Exactly solvable pieces for the SU(4) Heisenberg model on a modulated triangular lattice, J = (1, 1/3, 1, 1/2)

SU(4) spins, each with four colours, sit on an infinite triangular lattice with a periodic pattern of couplings. Its 2D cell has four sites (A1 to A4), and A1(1,0) is A1 shifted by (1,0) cells. Each cell's twelve bonds form four symmetry classes:
class 1, J₁ = 1: A1–A4, A2–A3 (making dimers)
class 2, J₂ = 1/3: A1–A1(1,0), A2–A2(1,0), A3–A3(1,0), A4–A4(1,0) (making chains)
class 3, J₃ = 1: A1–A2, A1–A2(1,0), A3–A4(0,1), A3–A4(−1,1) (making chains)
class 4, J₄ = 1/2: A1–A4(−1,0), A2–A3(−1,0) (making dimers)
H = Σ J Pᵢⱼ counts each bond once, and Pᵢⱼ swaps two sites' colours. Bound the ground-state energy per site, e.

Decimal bounds are rounded outwards (lower ones down, upper ones up). Gaps and percentages come from the printed numbers.

Let pₖ be the mean of ⟨P⟩ over class k. The classes have 1/2, 1, 1 and 1/2 bonds per site, so e = (1/2)p₁ + (1/3)p₂ + p₃ + (1/4)p₄. An operator inequality on a small piece, averaged over its symmetry copies, constrains p₁, p₂, p₃ and p₄ in any state. Minimizing e under such constraints gives a lower bound. A piece's sites are numbered as listed. The sum C of all swaps within a set equals Σ (column − row) over the boxes of its Young diagram, which has at most four rows, and subsets' diagrams combine by the Littlewood–Richardson rule. Diagrams are given by row lengths, in the order of the C terms.

Single bonds allow −1 ≤ p₁, p₂, p₃, p₄ ≤ 1, so e ≥ −25/12, with the optimum p = (−1, −1, −1, −1).

Stars.
(a) On the four-arm star {A1, A2, A4, A2(1,0), A4(−1,0)}, P₁₂+P₁₃+P₁₄+P₁₅ = C(1…5) − C(2…5) has minimum −3, at [2,1³] [2,1,1] (C = −5, −2), and next −2, for example at [2,2,1] [2,2] (C = −2, 0). Its bonds 1–3 (class 1), 1–2, 1–4 (class 3) and 1–5 (class 4) give p₁ + 2p₃ + p₄ ≥ −3, which the last optimum's −4 violates.
(b) The four-arm star {A1, A2, A4, A1(1,0), A2(1,0)} has the levels of (a). Its bonds 1–3 (class 1), 1–4 (class 2) and 1–2, 1–5 (class 3) give p₁ + p₂ + 2p₃ ≥ −3, which the last optimum's −4 violates.
(c) On the five-arm star {A1, A2, A4, A1(1,0), A1(−1,0), A2(1,0)}, P₁₂+P₁₃+P₁₄+P₁₅+P₁₆ = C(1…6) − C(2…6) has minimum −3, at [2,2,1,1] [2,2,1] (C = −5, −2) and [3,1³] [3,1,1] (C = −3, 0), and next −2, for example at [3,2,1] [3,2] (C = 0, 2). Its bonds 1–3 (class 1), 1–4, 1–5 (class 2) and 1–2, 1–6 (class 3) give p₁ + 2p₂ + 2p₃ ≥ −3, which the last optimum's −5 violates.
By (a), (b) and (c), e = (1/4)(p₁ + 2p₃ + p₄) + (1/6)(p₁ + p₂ + 2p₃) + (1/12)(p₁ + 2p₂ + 2p₃) ≥ −3/4 − 1/2 − 1/4 = −3/2, now at p = (−1, 0, −1, 0).

Simplices gain nothing, as p = (−1, 0, −1, 0) still satisfies both inequalities kept for these pieces: p₂ + 2p₃ ≥ −3, from equal weights on the triangle {A1, A2, A2(1,0)}; and p₁ + p₂ + p₄ ≥ −3, from equal weights on the triangle {A1, A4, A4(−1,0)}.

Complete multipartite pieces gain nothing, as p = (−1, 0, −1, 0) still satisfies all 4 inequalities kept for these pieces, which aren't listed here.

Pieces with weighted inner bonds.
(d) On the triangle {A1, A2, A2(1,0)}, 2(P₁₂+P₁₃) − P₂₃ = 2C(1…3) − 3C(2,3) has minimum −3, at [1³] [1,1] (C = −3, −1) and [2,1] [2] (C = 0, 1), and next 3, for example at [2,1] [1,1] (C = 0, −1). Its bonds 2–3 (class 2) and 1–2, 1–3 (class 3), counted with their weights, give −p₂ + 4p₃ ≥ −3, which the last optimum's −4 violates.
The new optimum also rests on a piece of an earlier kind.
(e) On the six-arm star {A1, A2, A4, A1(1,0), A1(−1,0), A2(1,0), A4(−1,0)}, P₁₂+P₁₃+P₁₄+P₁₅+P₁₆+P₁₇ = C(1…7) − C(2…7) has minimum −3, at [2³,1] [2³] (C = −6, −3), [3,2,1,1] [3,2,1] (C = −3, 0) and [4,1³] [4,1,1] (C = 0, 3), and next −2. Its bonds 1–3 (class 1), 1–4, 1–5 (class 2), 1–2, 1–6 (class 3) and 1–7 (class 4) give p₁ + 2p₂ + 2p₃ + p₄ ≥ −3, which the last optimum's −3 just meets.
By p₁ ≥ −1, (a), (e) and (d), e = (1/4)p₁ + (1/48)(p₁ + 2p₃ + p₄) + (11/48)(p₁ + 2p₂ + 2p₃ + p₄) + (1/8)(−p₂ + 4p₃) ≥ −1/4 − 1/16 − 11/16 − 3/8 = −11/8, now at p = (−1, 0, −3/4, −1/2).

Trial states give upper bounds.
A group of n sites, antisymmetrized in n colours, has P = −1 inside. Between groups of n and m sites with s colours in common, ⟨P⟩ = s/(nm).
Colour {A1, A1(1,0), A2(1,0)} with 1,2,3, {A2, A1(−1,0), A2(−1,0)} with 1,2,4, {A3, A3(−1,0), A4(−1,1)} with 2,3,4 and {A4, A4(1,0), A3(1,−1)} with 1,3,4, and repeat by (3,0) and (0,1). Then p₁ = 2/9, p₂ = (4 × (−1) + 8 × 2/9)/12 = −5/27, p₃ = (8 × (−1) + 4 × 2/9)/12 = −16/27 and p₄ = 2/9, so e ≤ −79/162 < −0.4876.
Colour {A1, A2, A3, A2(1,0)} with 1,2,3,4 and {A4, A1(1,0), A4(1,0), A3(1,−1)} with 1,2,3,4, and repeat by (2,0) and (0,1). Then p₁ = (2 × (−1) + 2 × 1/4)/4 = −3/8, p₂ = (2 × (−1) + 6 × 1/4)/8 = −1/16, p₃ = (4 × (−1) + 4 × 1/4)/8 = −3/8 and p₄ = (2 × (−1) + 2 × 1/4)/4 = −3/8, so e ≤ −65/96 < −0.6770.
Random colours have e = 25/48, and the second state gains 115/96 on that.

Each row keeps the pieces above it, except in the last column. Gaps run from the exact fractions above to the −65/96 of the second state, relative to that gain.
pieces added | inequalities kept for these pieces (the strongest for each left side) | e ≥ | gap | e ≥ from these and single bonds
single bonds | 8 | −2.0834 | 117% | −2.0834
stars | 28 | −1.5000 | 69% | −1.5000
simplices | 2 | −1.5000 | 69% | −2.0834
complete multipartite pieces | 4 | −1.5000 | 69% | −2.0834
pieces with weighted inner bonds | 114 | −1.3750 | 58% | −2.0834
Of the inequalities kept in all rows together, 141 aren't printed above, as no bound in the table needs them.

So −1.3750 ≤ e ≤ −0.6770. The second state leaves slack 5/8 in p₁ ≥ −1, 3/2 in (a), 11/8 in (e) and 25/16 in (d). Multiplied by 1/4, 1/48, 11/48 and 1/8, that is 22.4%, 4.5%, 45.1% and 28.0% of the gap of 67/96. With e ≤ −65/96, single bonds and the lettered inequalities force p₃ ≤ 0.360.

Varying J₄ alone needs no new inequality. The bound is then a broken line:
J₄ | optimal p | e ≥
0 to 7/15 | (−1, −1/5, −4/5, 0) | −41/30
7/15 to 1 | (−1, 0, −3/4, −1/2) | −5/4 − (1/4)J₄
1 to 2 | (−1/2, 0, −3/4, −1) | −1 − (1/2)J₄